A particle in a polyiamond of 36 triangles

·· ▼A ▲B ▼C ▲D ▼E ▲F ▼G ·· ··
▼H ▲I ▼J ▲K ▼L ▲M ▼N ▲O ▼P ··
▲Q ▼R ▲S ▼T ▲U ▼V ▲W ▼X ▲Y ▼Z
·· ▲a ▼b ▲c ▼d ▲e ▼f ▲g ▼h ··
·· ·· ·· ·· ▲i ▼j ·· ·· ·· ··

These equilateral triangles of side 1 are joined along their common edges. Bound the lowest eigenvalue λ₁ of the continuum −∇² with hard walls. How much must be known about the higher levels?

Bounds are rounded outwards (lower ones down, upper ones up), and the tabulated levels μ are rounded down and Ritz values up. Gaps come from the printed bounds.

The area is 9√3, so Faber–Krahn gives λ₁ ≥ 1.165. Along the three lattice directions, chord lengths ℓ are at most (5, 5, 4) in K, T and U; (5, 4, 4) in L, M, N, O, V, W, X, d and e; (4, 4, 4) in D, E, F and f. Each chord costs at least π²/ℓ², |∇ψ|² is 2/3 of the three squared derivatives' sum, and no triangle, listed or not, has a smaller Σ1/ℓ² than the first, so λ₁ ≥ (2π²/3)(1/25 + 1/25 + 1/16) ≥ 0.9376.

Crouzeix–Raviart functions are linear on each triangle and match only at edge midpoints. Their lowest level μ obeys μu = 16u − 4s, where s sums u over the other edges of an edge's two triangles. By Collatz–Wielandt, the largest s/u for any positive u on the 43 inner edges bounds μ from below:

edge | u | s | s/u ≤
AB | 22 | 30 + 50 = 80 | 3.637
BC | 30 | 22 + 50 + 37 = 109 | 3.634
BJ | 50 | 22 + 30 + 54 + 77 = 183 | 3.660
CD | 37 | 30 + 37 + 69 = 136 | 3.676
DE | 37 | 37 + 69 + 31 = 137 | 3.703
DL | 69 | 37 + 37 + 89 + 92 = 255 | 3.696
EF | 31 | 37 + 23 + 54 = 114 | 3.678
FG | 23 | 31 + 54 = 85 | 3.696
FN | 54 | 31 + 23 + 83 + 61 = 198 | 3.667
HI | 27 | 54 + 44 = 98 | 3.630
IJ | 54 | 50 + 27 + 44 + 77 = 198 | 3.667
IR | 44 | 27 + 54 + 27 + 55 = 163 | 3.705
JK | 77 | 50 + 54 + 89 + 92 = 285 | 3.702
KL | 89 | 69 + 77 + 92 + 92 = 330 | 3.708
KT | 92 | 77 + 89 + 80 + 95 = 341 | 3.707
LM | 92 | 69 + 89 + 83 + 99 = 340 | 3.696
MN | 83 | 54 + 92 + 99 + 61 = 306 | 3.687
MV | 99 | 92 + 83 + 99 + 91 = 365 | 3.687
NO | 61 | 54 + 83 + 32 + 57 = 226 | 3.705
OP | 32 | 61 + 57 = 118 | 3.688
OX | 57 | 61 + 32 + 71 + 46 = 210 | 3.685
QR | 27 | 44 + 55 = 99 | 3.667
RS | 55 | 44 + 27 + 80 + 52 = 203 | 3.691
ST | 80 | 92 + 55 + 52 + 95 = 294 | 3.675
Sb | 52 | 55 + 80 + 23 + 33 = 191 | 3.674
TU | 95 | 92 + 80 + 99 + 81 = 352 | 3.706
UV | 99 | 99 + 95 + 81 + 91 = 366 | 3.697
Ud | 81 | 95 + 99 + 47 + 58 = 299 | 3.692
VW | 91 | 99 + 99 + 71 + 68 = 337 | 3.704
WX | 71 | 57 + 91 + 68 + 46 = 262 | 3.691
Wf | 68 | 91 + 71 + 53 + 37 = 252 | 3.706
XY | 46 | 57 + 71 + 19 + 22 = 169 | 3.674
YZ | 19 | 46 + 22 = 68 | 3.579
Yh | 22 | 46 + 19 + 16 = 81 | 3.682
ab | 23 | 52 + 33 = 85 | 3.696
bc | 33 | 52 + 23 + 47 = 122 | 3.697
cd | 47 | 81 + 33 + 58 = 172 | 3.660
de | 58 | 81 + 47 + 53 + 33 = 214 | 3.690
ef | 53 | 68 + 58 + 33 + 37 = 196 | 3.699
ej | 33 | 58 + 53 + 9 = 120 | 3.637
fg | 37 | 68 + 53 + 16 = 137 | 3.703
gh | 16 | 22 + 37 = 59 | 3.688
ij | 9 | 33 | 3.667

So μ ≥ 16 − 4×330/89 = 104/89, from KL. Liu's bound 1/λ₁ ≤ 1/μ + (0.1893h)² allows for what such functions miss on triangles of side h. With h = 1 it gives λ₁ ≥ 1.121. From above, take a continuous piecewise linear ψ with these values on the lattice with h = 1/2, where dots lie on the wall:

     ·   ·   ·   ·   ·   ·   ·   ·   ·
       ·   2   5   6   6   5   2   ·
 ·   ·   ·   7  11  12  11   7   ·   ·   ·
   ·   2   7  12  16  16  13   8   3   ·
     ·   5  11  16  18  17  13   8   ·   ·   ·
   ·   2   7  13  16  17  15  11   6   2   ·
 ·   ·   ·   7  11  13  13  11   7   3   ·
       ·   2   5   7   8   7   5   3   ·
     ·   ·   ·   ·   ·   3   ·   ·   ·
                   ·   1   ·
                 ·   ·   ·

With Σψ² = 4888 and Σψψ′ = 13283 over neighbouring pairs, λ₁ ≤ 32(14664 − 13283)/(14664 + 13283) ≤ 1.582. On finer meshes, the same two methods give:

h | edges | μ | lower | upper | gap/upper | time
1/2 | 194 | 1.3667 | 1.350 | 1.573 | 14% | 10 ms
1/4 | 820 | 1.419 | 1.414 | 1.499 | 5.7% | 20 ms
1/8 | 3368 | 1.4405 | 1.439 | 1.473 | 2.3% | 50 ms
1/16 | 13648 | 1.4493 | 1.449 | 1.463 | 0.96% | 0.6 s (also bounding λ₂ to λ₅)

The finest mesh also proves λ₂ ≥ ρ = 3.27. For a normalized trial state u of energy Λ < ρ and a field σ with div σ = −Λu, let η² = ∫|σ − ∇u|². Lehmann–Goerisch gives 1/λ₁ ≤ 1/Λ + ρη²/(Λ²(ρ − Λ)).

degree | triangles | η² | lower | upper Λ | gap/upper | time
2 | 144 | 0.0254 | 1.428 | 1.4734 | 3.1% | 10 ms
4 | 144 | 0.00662 | 1.447 | 1.45982 | 0.88% | 20 ms
2 | 284, graded | 0.0033 | 1.4526 | 1.4586 | 0.41% | 10 ms
4 | 424, graded | 3.1×10⁻⁵ | 1.455692 | 1.455748 | 0.0038% | 40 ms

Keep degree 4 without grading, whose lowest Ritz values are 1.4599, 3.300, 4.015 and 5.791. With n states, ρ must bound level n + 1 and exceed the n-th of these.

n | source of ρ | ρ | λ₁ ≥ | gap/1.4599
1 | two equal discs (Krahn–Szegő) | 2.33 | 1.442 | 1.2%
1 | h = 1/2 | 2.96 | 1.446 | 0.95%
1 | h = 1/4 | 3.17 | 1.447 | 0.88%
1 | h = 1/16 | 3.27 | 1.447 | 0.88%
2 | h = 1/16 | 3.98 | 1.449 | 0.75%
4 | h = 1/16 | 6.56 | 1.4513 | 0.59%